Cutting planes from counting electrons and coupling spins: 5 electrons in 6 orbitals of Ni(CO)₂⁺ with its C4–O5 bond stretched to 1.60 Å

Ni(CO)₂⁺, bent to 120°, with its C4–O5 bond stretched from 1.15 to 1.60 Å. It lies in the xy plane. We keep 5 electrons in 6 localized ROHF/def2-SVP orbitals of the doublet, and freeze the other 50. Filled in the mean field: 1 = s(C4), 2 = σ(C4–O5). Half filled: 3 = d(Ni). Empty: 4 = πz*(C4–O5), 5 = π*(C4–O5), 6 = σ*(C4–O5).

H = Σ h_pq E_pq + ½ Σ (pq|rs)(E_pq E_rs − δ_qr E_ps), where E_pq = a_p†a_q + b_p†b_q, and a and b annihilate up and down electrons. Our bounds are for this finite model, defined by these rounded integrals, with h_pq = h_qp, (pq|rs) = (qp|rs) = (rs|pq) and all others zero. Repulsion integrals under 2 were replaced by their mean field. All energies are in millihartree.
h11 = −2770, h22 = −2681, h33 = −2015, h44 = −2333, h55 = −2338, h66 = −1996, h12 = −103, h13 = 9, h15 = −1, h16 = 5, h23 = −6, h25 = −3, h26 = −217, h35 = 23, h56 = −22
(11|11) = 633, (11|22) = 393, (11|33) = 354, (11|44) = 499, (11|55) = 506, (11|66) = 407, (22|22) = 696, (22|33) = 207, (22|44) = 485, (22|55) = 473, (22|66) = 646, (33|33) = 982, (33|44) = 276, (33|55) = 301, (33|66) = 217, (44|44) = 527, (44|55) = 480, (44|66) = 490, (55|55) = 526, (55|66) = 476, (66|66) = 648
(12|12) = 17, (13|13) = 2, (14|14) = 76, (15|15) = 75, (16|16) = 32, (24|24) = 21, (25|25) = 22, (26|26) = 195, (35|35) = 4, (45|45) = 23, (46|46) = 30, (56|56) = 30
(11|12) = −20, (11|13) = −4, (11|15) = 5, (11|16) = −48, (11|23) = 2, (11|25) = −2, (11|26) = 116, (11|35) = −5, (11|56) = 12, (22|12) = 33, (22|16) = 50, (22|25) = 6, (22|26) = −38, (22|35) = −8, (22|56) = −9, (33|12) = −26, (33|13) = −5, (33|15) = −4, (33|16) = −42, (33|23) = 3, (33|26) = 44, (33|35) = 23, (33|56) = 10, (44|12) = 16, (44|16) = 11, (44|26) = 57, (44|35) = −6, (44|56) = 2, (55|12) = 15, (55|13) = −3, (55|15) = −5, (55|16) = 9, (55|25) = −3, (55|26) = 70, (55|35) = −7, (55|56) = 2, (66|12) = 21, (66|15) = 2, (66|16) = 39, (66|25) = 7, (66|26) = −59, (66|35) = −8, (66|56) = −9
(12|16) = 21, (12|26) = 16, (13|15) = −4, (14|24) = 19, (14|45) = −2, (14|46) = 22, (15|16) = 4, (15|25) = 20, (15|56) = 23, (16|25) = 2, (16|26) = −8, (24|46) = 15, (25|26) = −5, (25|56) = 16, (26|56) = 14

How far can a lower bound on the energy E of the lowest doublet be raised by linear inequalities that can be derived by hand, with no new matrix conditions? The variational 2-RDM (two-electron reduced density matrix) lower bound, or bootstrap, is a semidefinite program. Its unknowns are the one- and two-body moments (expectation values), and it minimizes ⟨H⟩ under conditions that the true state meets. The moments that it finds, the minimizer, need not be those of any state. They can be taken real, and averaged over spin rotations and the changes of orbitals' signs that leave H unchanged. For an open shell, averaging over rotations makes the program smaller but the bound weaker. We start with the sum rules ⟨N⟩ = 5, ⟨E_pq N⟩ = 5⟨E_pq⟩ and ⟨S²⟩ = ¾, and with ⟨O†O⟩ ≥ 0 for every O that removes two electrons (the P condition), adds two (Q) or moves one (G). At each step we try several further conditions, and keep the cheapest that gains at least half as much as the best.

For orbital 1, say, α1 = a1†a1, β1 = b1†b1, α1′ = 1 − α1, n1 = E11, m1 = 2 − n1, q1 = n1 − 1, S1 is its spin, and s1 and d1 project on single and double occupation. A configuration lists the number of electrons in each orbital. The upper bound comes from a truncated configuration-interaction (CI) trial state, here CISD (up to two electrons moved from 221000), at −8970.594. Its main configurations, with their weights rounded down, are 221000 96.8%, 201002 1.9%, 021020 0.48%, 021200 0.48%, 111002 0.05%, 111020 0.05%. We build several such states with the help of full CI, which is affordable here, and pick one with a small error. Full CI also guides the search, by showing how much is left to gain. Numbers are computed in floating point unless they are called proved. Proved bounds are rounded outwards. Unproved energies and gains can be off by 1 in their last digit, as we round them so that they add up. Working uses the printed numbers, an expectation value given without working uses the unrounded moments, and a 0 may be a small number rounded.

Step 1. P, Q and G give −8973.815, which leaves a gap of 3.221. We show a few of the moments, rounded, in units of 10⁻⁴. We mostly pick ones that differ a lot from the trial state's, or that a test below depends on.
moment | meaning | trial state | minimizer
d6 | σ*(C4–O5) doubly occupied | 198 | 215
q3 | excess electrons in d(Ni) | 0 | −8
m1m2 | holes in s(C4) times holes in σ(C4–O5) | 16 | 213
m1q3 | holes in s(C4) times excess electrons in d(Ni) | 0 | 41
m2n5 | holes in σ(C4–O5) times electrons in π*(C4–O5) | 16 | 152
q3n4 | excess electrons in d(Ni) times electrons in πz*(C4–O5) | 0 | 22
E62² | a pair from σ(C4–O5) to σ*(C4–O5) | −2717 | −2849
Against the trial state, the minimizer changes the terms of H that move no electrons by +6.15. Among the others, it saves most on moving a pair from σ(C4–O5) to σ*(C4–O5) (−2.57), then a pair from s(C4) to πz*(C4–O5) (−1.93), then a pair from s(C4) to π*(C4–O5) (−1.03).

To find the numbered tests, we scan thousands of simple inequalities at the minimizer, and pick a few that it breaks, favouring short ones with a large estimated gain.

(1) An orbital that is empty or doubly occupied acts as a spin ½ (Anderson's pseudospin), which adding a pair flips. W = ¼[(n3 − 1)(n4 − 1) − (E34² + E43²)] is a product of the pseudospins of d(Ni) and πz*(C4–O5). It is ¼ or −¾ if neither is singly occupied, and otherwise 0. So W ≤ ¼(1 − s3).
⟨¼(1 − s3) − W⟩ = ⟨¼ + ¼ q3 − ¼ s3 − ¼ q3n4 + ½ E43²⟩ = 2500 + ¼(−8) − ¼(9991) − ¼(22) + ½(0) = −5.25, which is impossible. The trial state gives 0.1.

(2) X = α3 + β3 − α1′ takes integer values, so X(X − 1) ≥ 0.
⟨½X(X − 1)⟩ = ⟨α1′ − α1′α3 − α1′β3 + α3β3⟩ = 156 − 90 − 87 + 0 = −21, which is impossible. The trial state gives 0.

(3) The spin of s(C4) can couple to σ*(C4–O5) only while that holds one electron, and S1·S6 is −¾ in a singlet and ¼ in a triplet. So S1·S6 ≥ −¾ s6.
⟨¾ s6 + S1·S6⟩ = ¾(2) + (−5) = −3.5, which is impossible. The trial state gives 0.6. Mixing in 3.5/4.1 ≈ 85% of the trial state would repair it, so alone it can close at most that much of the gap.

A condition's cost is its number of Lagrange multipliers: one for an equation or inequality, and r(r + 1)/2 for each spin block with r rows, which makes 2034 for P, Q and G. Its gain is the rise in the bound when we add it and solve again.
condition | cost | gain
(1) alone | 1 | 0.031
(2) alone | 1 | 0.145
(3) alone | 1 | 0.021
(1), (2) and (3) | 3 | 0.171
(1) for every choice of orbitals | 30 | 0.041
(2) for every choice of orbitals | 30 | 0.147
(3) for every choice of orbitals | 30 | 0.024
We keep (2) alone, and the gap falls to 3.076.

Step 2. The unit is now 10⁻⁵.
moment | meaning | trial state | minimizer
d6 | σ*(C4–O5) doubly occupied | 1985 | 2158
m1m2 | holes in s(C4) times holes in σ(C4–O5) | 157 | 1944
m2n5 | holes in σ(C4–O5) times electrons in π*(C4–O5) | 159 | 1609
n5n6 | electrons in π*(C4–O5) times electrons in σ*(C4–O5) | 7 | 1418
E62² | a pair from σ(C4–O5) to σ*(C4–O5) | −27174 | −28564

(4) W = 2 S1·S6 − S5·S6 vanishes unless σ*(C4–O5) has an unpaired electron. If only orbital 1 has one too, W ≥ −3/2, and if only 5 has, W ≥ −¼. If both have, W is ¼ in the quartet and −¼ ± ½√7 in the doublets. So, rounding down, W ≥ −(13/8) s6.
⟨(13/8) s6 + 2 S1·S6 − S5·S6⟩ = (13/8)(26) + 2(−58) − 0 ≈ −74, which is impossible. The trial state gives 19.3. So alone it can close at most 74/93.3 ≈ 79% of the gap.

(5) The spin of σ*(C4–O5) can't pair fully with s(C4) and πz*(C4–O5) at once. They have spin j ≤ 1, and its product with a spin ½ is at least −(j + 1)/2. So S6·(S1 + S4) ≥ −s6.
⟨s6 + S1·S6 + S4·S6⟩ = 26 + (−58) + 0 = −32, which is impossible. The trial state gives 11.7. So alone it can close at most 32/43.7 ≈ 73% of the gap.

(6) X = α4 + β5 + α6 − α2′ takes integer values, so X(X − 1) ≥ 0.
⟨½X(X − 1)⟩ = ⟨α2′ − α2′α4 − α2′β5 − α2′α6 + α4β5 + α4α6 + β5α6⟩ = 2185 − 163 − 402 − 2144 + 29 + 78 + 355 = −62, which is impossible. The trial state gives 6.5.

condition | cost | gain
(4) alone | 1 | 0.026
(5) alone | 1 | 0.015
(6) alone | 1 | 0.086
(1) alone | 1 | 0.000
(1) for every choice of orbitals | 30 | 0.001
(5) for every choice of orbitals | 60 | 0.026
(4) for every choice of orbitals | 120 | 0.029
We keep (6) alone, and the gap falls to 2.990.

Step 3.
moment | meaning | trial state | minimizer
d6 | σ*(C4–O5) doubly occupied | 1985 | 2151
m1m2 | holes in s(C4) times holes in σ(C4–O5) | 157 | 2068
m2n5 | holes in σ(C4–O5) times electrons in π*(C4–O5) | 159 | 1639
n5n6 | electrons in π*(C4–O5) times electrons in σ*(C4–O5) | 7 | 1464
E62² | a pair from σ(C4–O5) to σ*(C4–O5) | −27174 | −28517

(7) X = β4 + α5 + α6 − α2′ takes integer values, so X(X − 1) ≥ 0.
⟨½X(X − 1)⟩ = ⟨α2′ − α2′β4 − α2′α5 − α2′α6 + β4α5 + β4α6 + α5α6⟩ = 2200 − 198 − 419 − 2139 + 51 + 90 + 363 = −52, which is impossible. The trial state gives 0.1.

(8) The spin of σ*(C4–O5) can't pair fully with s(C4) and σ(C4–O5) at once. They have spin j ≤ 1. So S6·(S1 + S2) ≥ −s6.
⟨s6 + S1·S6 + S2·S6⟩ = 28 + (−54) + (−2) = −28, which is impossible. The trial state gives 10.8. So alone it can close at most 28/38.8 ≈ 72% of the gap.

(9) W = 2 S1·S6 − S4·S6 vanishes unless σ*(C4–O5) has an unpaired electron. If only orbital 1 has one too, W ≥ −3/2, and if only 4 has, W ≥ −¼. If both have, W is ¼ in the quartet and −¼ ± ½√7 in the doublets. So, rounding down, W ≥ −(13/8) s6.
⟨(13/8) s6 + 2 S1·S6 − S4·S6⟩ = (13/8)(28) + 2(−54) − 6 = −68.5, which is impossible. The trial state gives 14.4. So alone it can close at most 68.5/82.9 ≈ 83% of the gap.

A triangle inequality says that the probabilities of an occupation pattern on three spin orbitals and of its opposite have a nonnegative sum.
condition | cost | gain
(7) alone | 1 | 0.066
(8) alone | 1 | 0.009
(9) alone | 1 | 0.025
(8) for every choice of orbitals | 60 | 0.016
(5) for every choice of orbitals | 60 | 0.016
(9) for every choice of orbitals | 120 | 0.026
(4) for every choice of orbitals | 120 | 0.026
all triangle inequalities | 440 | 0.070
We keep (7) alone, and the gap falls to 2.924.

Step 4.
moment | meaning | trial state | minimizer
d6 | σ*(C4–O5) doubly occupied | 1985 | 2149
m1m2 | holes in s(C4) times holes in σ(C4–O5) | 157 | 2184
m1n5 | holes in s(C4) times electrons in π*(C4–O5) | 2053 | 3097
E54² | a pair from πz*(C4–O5) to π*(C4–O5) | 1088 | 1451
E62² | a pair from σ(C4–O5) to σ*(C4–O5) | −27174 | −28505
Against the trial state, the minimizer changes the terms of H that move no electrons by +6.27. Among the others, it saves most on moving a pair from σ(C4–O5) to σ*(C4–O5) (−2.59), then a pair from s(C4) to πz*(C4–O5) (−1.67), then an electron from s(C4) to σ(C4–O5) (−1.09).

(10) W = ¼[(n4 − 1)(n5 − 1) + (E45² + E54²)] is a product of the pseudospins of πz*(C4–O5) and π*(C4–O5). It is ¼ or −¾ if neither is singly occupied, and otherwise 0. So W ≤ ¼(1 − s5).
⟨¼(1 − s5) − W⟩ = ⟨¼ n4 + ½ d5 − ¼ n4n5 − ½ E54²⟩ = ¼(1502) + ½(737) − ¼(197) − ½(1451) ≈ −31, which is impossible. The trial state gives 0.

(11) X = α1′ + β1′ − α4 − β5 takes integer values, so X(X − 1) ≥ 0.
⟨½X(X − 1)⟩ = ⟨α4 + β5 + α1′β1′ − α1′α4 − β1′α4 − α1′β5 − β1′β5 + α4β5⟩ = 751 + 815 + 1310 − 708 − 714 − 774 − 774 + 51 = −43, which is impossible. The trial state gives 50. So alone it can close at most 43/93 ≈ 46% of the gap.

(12) W = 2 S1·S6 + S4·S6 vanishes unless σ*(C4–O5) has an unpaired electron. If only orbital 1 has one too, W ≥ −3/2, and if only 4 has, W ≥ −¾. If both have, W is ¾ in the quartet and −¾ ± ½√3 in the doublets. So, rounding down, W ≥ −(13/8) s6.
⟨(13/8) s6 + 2 S1·S6 + S4·S6⟩ = (13/8)(26) + 2(−50) + 0 ≈ −58, which is impossible. The trial state gives 14.4. So alone it can close at most 58/72.4 ≈ 80% of the gap.

condition | cost | gain
(10) alone | 1 | 0.022
(11) alone | 1 | 0.017
(12) alone | 1 | 0.015
(10), (11) and (12) | 3 | 0.045
(10) for every choice of orbitals | 30 | 0.024
(11) for every choice of orbitals | 60 | 0.017
(12) for every choice of orbitals | 120 | 0.020
(9) for every choice of orbitals | 120 | 0.021
all triangle inequalities | 440 | 0.036
We keep (10), (11) and (12), and the gap falls to 2.879.

In one more step we solve with 4 conditions, but the one that we would keep narrows the gap by under 1%. We stop without it.

Erdahl's T1 condition is ⟨O†O + OO†⟩ ≥ 0 for any sum O of products of three annihilators. The three-body terms cancel. T2 is like T1, but for products of a creator followed by two annihilators. T2′ extends T2 by letting each of its two squares add its own single annihilators, on any of the same orbitals, to O.
These four additions cost 6, and close 11% of the gap. Leaving out each addition in turn would lose 0.000, 0.044, 0.068 and 0.045. So (2) could now be dropped. For comparison, P, Q and G would leave 1.560 with all of T1 at a cost of 2695, or 0.734 with all of T2′ at a cost of 30201. On top of all of T2′, our inequalities would add next to nothing.

For the member of the multiplet with Sz = S, which S₊ annihilates, instead of the average over rotations, P, Q and G alone would cost 5772 and leave an energy gap of 2.579.

For the conditions that we kept, the Lagrange multipliers write H as a constant plus terms with nonnegative expectation values (a sum-of-squares certificate, too long to print). Rounding them and the trial state, checking in exact arithmetic and rounding the result outwards proves −8973.474 ≤ E ≤ −8970.594.
Evaluating the certificate in the trial state shows where the remaining gap is, rounded so as to add up: 0.571 in P, 0.545 in Q, 1.722 in G, 0.010 in (6) and 0.031 in (10), (11) and (12). The other conditions have under 0.001 each. Full CI gives −8971.319, so 0.725 of the gap is the trial state's own error.